Lower bounds from smaller clusters, for charges (−3, +4, +1, −2) of masses (5, 3, 1.5, 1)

Four point charges move in continuous three-dimensional space, with H = Σ pᵢ²/2mᵢ + Σᵢ<ⱼ qᵢqⱼ/rᵢⱼ and ħ = 1. Particles 1 to 4 have charges −3, +4, +1, −2 and masses 5, 3, 1.5, 1. E is the bottom of the spectrum, at zero total momentum. Labels such as 12 name groups of particles. Bound E by splitting H.

Bounds are rounded outwards (lower ones down, upper ones up). Gaps, and percentages of them, come from the printed numbers.

If H is split into pieces, E is at least the sum of their ground energies. An attraction −g/r with kinetic energy νk²/2, where the momentum k is conjugate to the separation, has the ground energy −g²/(2ν). An isolated pair has ν = 1/mᵢ + 1/mⱼ:
attracting pairs | g | ν | energy alone
12 | 12 | 8/15 | −135
13 | 3 | 13/15 | −5.192
24 | 8 | 4/3 | −24
34 | 2 | 5/3 | −1.2

Drop the repulsions (14, 23) and divide each particle's kinetic energy equally among its attractions. Rounded down, the pairs get ν₁₂ = 4/15; ν₁₃ = 13/30; ν₂₄ = 2/3; ν₃₄ = 5/6, so E ≥ −½[144/(4/15) + 9/(13/30) + 64/(2/3) + 4/(5/6)] ≥ −330.79. Better, particle 1 gives all to 12; 2 gives all to 12; 3 gives 0.6 to 13 and 0.4 to 34; 4 gives all to 24. Then ν₁₂ = 8/15; ν₁₃ = 0.4; ν₂₄ = 1; ν₃₄ = 4/15, and E ≥ −½[144/(8/15) + 9/0.4 + 64/1 + 4/(4/15)] = −185.75.

At zero total momentum p₁ can be eliminated, and any combination Σcₙpₙ with cⱼ − cᵢ = 1 (and c₁ = 0) is conjugate to the separation of i and j. A semidefinite program picks
k₁₂ = p₂ + 0.37p₃ + 0.48p₄, ν₁₂ = 0.527
k₁₃ = 0.02p₂ + p₃ + 0.1p₄, ν₁₃ = 0.57
k₂₄ = −0.05p₂ + 0.14p₃ + 0.95p₄, ν₂₄ = 1.13
k₃₄ = −0.67p₃ + 0.33p₄, ν₃₄ = 0.443
To three decimals, Σνk² is 0.53p₂² + 0.863p₃² + 1.195p₄² + 0.397p₂·p₃ + 0.401p₂·p₄ + 0.406p₃·p₄, and twice the kinetic energy is 0.533p₂² + 0.867p₃² + 1.2p₄² + 0.4p₂·p₃ + 0.4p₂·p₄ + 0.4p₃·p₄. Unrounded, the latter minus the former is positive semidefinite. So E ≥ −½[144/0.527 + 9/0.57 + 64/1.13 + 4/0.443] ≥ −177.36.

A triple can also keep part of a repulsion. Each takes a positive part of the kinetic form, which fixes its three ν (rounded here, with their shares of the isolated values; the rest of each is spent in triples that lack that pair). Its energy is at least inf (hφ)/φ for its Hamiltonian h and any φ > 0 (Barta). Here log φ is a polynomial of 255 terms in compactified distances, and Bernstein expansions verify the infimum. With optimized shares:
123: potential −3/r₁₂ − 3/r₁₃ + 2.92/r₂₃, with ν₁₂ = 0.1333 (25%), ν₁₃ = 0.1884 (22%), ν₂₃ = 0.1707 (17%). Its pair 12 alone would have −33.76, and the triple is above −33.919.
124: potential −9/r₁₂ − 6.88/r₂₄ + 6/r₁₄, with ν₁₂ = 0.4000 (75%), ν₂₄ = 0.7234 (54%), ν₁₄ = 0.5904 (49%). Its pair 12 alone would have −101.3, and the triple is above −102.288.
234: potential −1.12/r₂₄ − 2/r₃₄ + 1.08/r₂₃, with ν₂₄ = 0.5739 (43%), ν₃₄ = 1.4418 (87%), ν₂₃ = 0.4901 (49%). Its pair 34 alone would have −1.387, and the triple is above −1.687.
No attraction goes to 134. So E ≥ −33.919 − 102.288 − 1.687 ≥ −137.90.

From above, 200 correlated Gaussians give E ≤ −137.39, in ball arithmetic. Relative to that energy:
pieces | E ≥ | gap | seconds
pairs, equal shares | −330.79 | 141% | –
pairs, tuned shares | −185.75 | 35% | –
pairs, mixed momenta | −177.36 | 29% | 0.03
triples | −137.90 | 0.37% | 64
Thus −137.90 ≤ E ≤ −137.39, from the row for triples. Triples close 99% of the gap that pairs leave.

The rest is uncertified. The triples' own trial energies add up to −137.46, so up to about 86% of their gap comes from bounding them, and the rest from the splitting. With the repulsions dropped, the best triples would give about −175. In the Gaussian state the repulsion is 10.8 (14) and 3.40 (23), or 36% of the pairs' gap of 39.97. Each triple's mean in that state exceeds its bound. The last column is the loss, relative to |E|, of the best splitting without that triple and its copies.
triple | mean | excess, over all copies | loss without it
123 | −33.735 | 0.184 | 3.8%
124 | −102.011 | 0.277 | 18%
234 | −1.647 | 0.040 | 0.90%

The relaxations' optimal ⟨1/r⟩, beside the Gaussian state's:
pairs | coupling | pairs' optimum | triples' optimum | Gaussians
12 | −12 | 22.8 | 22 | 22.5
13 | −3 | 5.26 | 0.88 | 0.850
14 | +6 | dropped | 1.8 | 1.80
23 | +4 | dropped | 0.86 | 0.849
24 | −8 | 7.08 | 1.9 | 1.83
34 | −2 | 4.51 | 1.1 | 1.01